Electrons at fillings 1/5, 4/11 and 4/5 of the n = 3 Landau level, in an inversion layer

Spin-polarized electrons on the infinite plane are confined to the n = 3 Landau level, with ν particles per flux quantum. Lengths are in magnetic lengths ℓ, and energies in e²/ℓ. The Coulomb law is averaged over a frozen Fang–Howard profile of density ∝ z² exp(−z/0.4). The pair potential v(r) has the transform v̂(k) = (2π/k)(8 + 3.6k + 0.48k²)/(8(1 + 0.4k)³). The level's form factor is F = 1 − (3/2)x + (3/8)x² − (1/48)x³, with x = k². We bound ε, the least interaction energy per particle less the uniform mean field, in this projected model.

Bounds are rounded outwards: lower ones and their terms down, and upper ones (the trial states' energies) up. Gaps and percentages come from the printed numbers.

The guiding centres Rⱼ have a structure factor s = ⟨|Σⱼ exp(ik·Rⱼ)|²⟩/N ≥ 0, averaged over angles and without the mean density's peak. Write x = k² and [f] = ∫s f exp(−x/2) dx. A particle has on average aₘ = 2ν − 2(−1)ᵐ + [Lₘ] ≥ 0 partners of relative angular momentum m, with Laguerre's Lₘ(x). The statistics make aₘ = 0 for even m. Pairs of holes can't be negative in number either, so aₘ ≥ 8 − 4/ν for odd m. With U = (1 − (3/2)x + (3/8)x² − (1/48)x³)² v̂/(4π), ε = ε₀ + [U]/2, where ε₀ = −½∫U exp(−x/2) dx = −0.225747, rounded down. Since s ≥ 0, any W ≤ U has [W] ≤ [U]. A certificate is a W whose moment the constraints bound from below. Interval arithmetic proves each inequality for all x > 0.

Those are the pair constraints. For three-fermion operators O, ⟨O†O + OO†⟩ ≥ 0 gives matrix conditions on the same unknowns. T2 is for a pair with odd m and a hole with angular momentum j about it, up to some m + j. Its diagonal is aₘ/4 + [ψ] ≥ 1, where ψ = 2(i!/(i + l)!) xˡ Lᵢ⁽ˡ⁾(x)² exp(−x/2), i = min(m, j) and l = |m − j|. T1 is for three particles, up to some total angular momentum, and starts with 3a₁ + a₃ ≥ 16 − 16/(3ν).

ν = 1/5.
W = 0.022L₀ + 0.0075L₂ + 0.0038L₃ + 0.0098L₄ + 0.0082L₅ + 0.013L₆ + 0.0044L₇ = 0.0687 − 0.2154x + 0.4471x²/2 − 0.539x³/6 + 0.3998x⁴/24 − 0.1786x⁵/120 + 0.0438x⁶/720 − 0.0044x⁷/5040 ≤ U

x | 0.5 | 0.8 | 2 | 4.1 | 7 | 9.9 | 15
U | 0.05255 | 0.00028 | 0.07191 | 0.00715 | 0.1692 | 0.3002 | 1.570
W | 0.00665 | −0.00019 | 0.03612 | 0.00692 | 0.1223 | 0.2977 | 0.8407

So [W] = 0.0718 − 0.1374ν + 0.0038a₃ + 0.0082a₅ + 0.0044a₇, and ε ≥ −0.22575 + 0.02216 = −0.20359.

ν = 4/11.
W = 0.0113L₀ + 0.0075L₂ + 0.0045L₄ + 0.0026L₅ + 0.0093L₆ + 0.0024L₇ = 0.0376 − 0.1186x + 0.2504x²/2 − 0.314x³/6 + 0.241x⁴/24 − 0.1088x⁵/120 + 0.0261x⁶/720 − 0.0024x⁷/5040 ≤ U

x | 0.5 | 0.8 | 2 | 4.8 | 7 | 11.1 | 15
U | 0.05255 | 0.00028 | 0.07191 | 0.00145 | 0.1692 | 0.1590 | 1.570
W | 0.00366 | −0.00012 | 0.01645 | 0.00100 | 0.1362 | 0.1514 | 1.212

So [W] = 0.0552 − 0.0752ν + 0.0026a₅ + 0.0024a₇, and ε ≥ −0.22575 + 0.01392 = −0.21183.

ν = 4/5. Use the first certificate again.

So [W] = 0.01108 + 0.0038(a₃ − 3) + 0.0082(a₅ − 3) + 0.0044(a₇ − 3), and ε ≥ −0.225747 + 0.005540 = −0.220207.

Upper bounds come from Hartree–Fock states. Uniform occupation gives νε₀, and each density wave adds its direct energy less its exchange.

State | ν = 1/5 | ν = 4/11 | ν = 4/5
uniform occupation | −0.0451 | −0.0820 | −0.18059
stripes | −0.1702 (period 7.1) | −0.1901 (period 7.1) | −0.21187 (period 7.1)
triangular Wigner crystal | −0.1723 | −0.1789 | −0.21239 (of holes)
triangular crystal of 2-particle bubbles | −0.1849 | −0.1842 | −0.21553 (of holes)
triangular crystal of 3-particle bubbles | −0.1645 | −0.1942 | −0.21043 (of holes)
triangular crystal of 4-particle bubbles | −0.1283 | −0.1925 | −0.20139 (of holes)
triangular crystal of 5-particle bubbles | – | −0.1821 | –

Optimized lower bounds follow, first from the pair constraints up to a given m, and last with one group of them left out.

Constraints | ν = 1/5 | ν = 4/11 | ν = 4/5 | Time
s ≥ 0 alone | −0.2258 | −0.2258 | −0.22575 | –
m ≤ 1 | −0.2258 | −0.2258 | −0.22575 | 0.05 s
m ≤ 3 | −0.2258 | −0.2258 | −0.22575 | 0.05 s
m ≤ 5 | −0.2258 | −0.2258 | −0.22575 | 0.06 s
m ≤ 7 | −0.2035 | −0.2116 | −0.22017 | 0.09 s
m ≤ 11 | −0.1975 | −0.2109 | −0.21868 | 0.1 s
m ≤ 15 | −0.1975 | −0.2108 | −0.21867 | 0.1 s
m ≤ 19 | −0.1974 | −0.2108 | −0.21865 | 0.2 s
pairs and T1 to 15 | −0.1974 | −0.2105 | −0.21865 | 0.4 s
pairs and T2 to 4 | −0.1974 | −0.2107 | −0.21865 | 0.2 s
pairs and T2 to 10 | −0.1973 | −0.2068 | −0.21863 | 0.7 s
pairs and T1 to 15 and T2 to 16 | −0.1967 | −0.2057 | −0.21849 | 2.0 s
m ≤ 19 without the statistics' zeros | −0.1975 | −0.2110 | −0.21867 | –
m ≤ 19 without aₘ ≥ 0 | −0.2105 | −0.2136 | −0.21865 | –
m ≤ 19 without hole pairs | – | – | −0.22192 | –

With gaps relative to the best trial state's gain over uniform occupation:
At ν = 1/5, −0.1967 ≤ ε ≤ −0.1849 (8.4%); T1 and T2 close 5.6% of the gap that pairs leave.
At ν = 4/11, −0.2057 ≤ ε ≤ −0.1942 (10%); T1 and T2 close 31% of the gap that pairs leave.
At ν = 4/5, −0.21849 ≤ ε ≤ −0.21553 (8.5%); T1 and T2 close 5.1% of the gap that pairs leave.

The first amplitudes at the relaxations' optima are uncertified, and 0 means under 0.0005.

m | 1 | 3 | 5 | 7
pseudopotential Vₘ | 0.301 | 0.265 | 0.240 | 0.209
ν = 1/5: aₘ with pair constraints | 0.73 | 0 | 0 | 0
with T1 and T2 | 0.70 | 0 | 0 | 0
in the best trial state | 1.00 | 0.004 | 0.04 | 0.20
ν = 4/11: aₘ with pair constraints | 2.01 | 0.43 | 0 | 0
with T1 and T2 | 1.67 | 0.75 | 0.35 | 0.18
in the best trial state | 1.52 | 0.70 | 0.70 | 1.21
ν = 4/5: aₘ with pair constraints | 3.18 | 3.00 | 3.00 | 3.00
with T1 and T2 | 3.17 | 3.00 | 3.00 | 3.00
in the best trial state | 3.25 | 3.00 | 3.01 | 3.05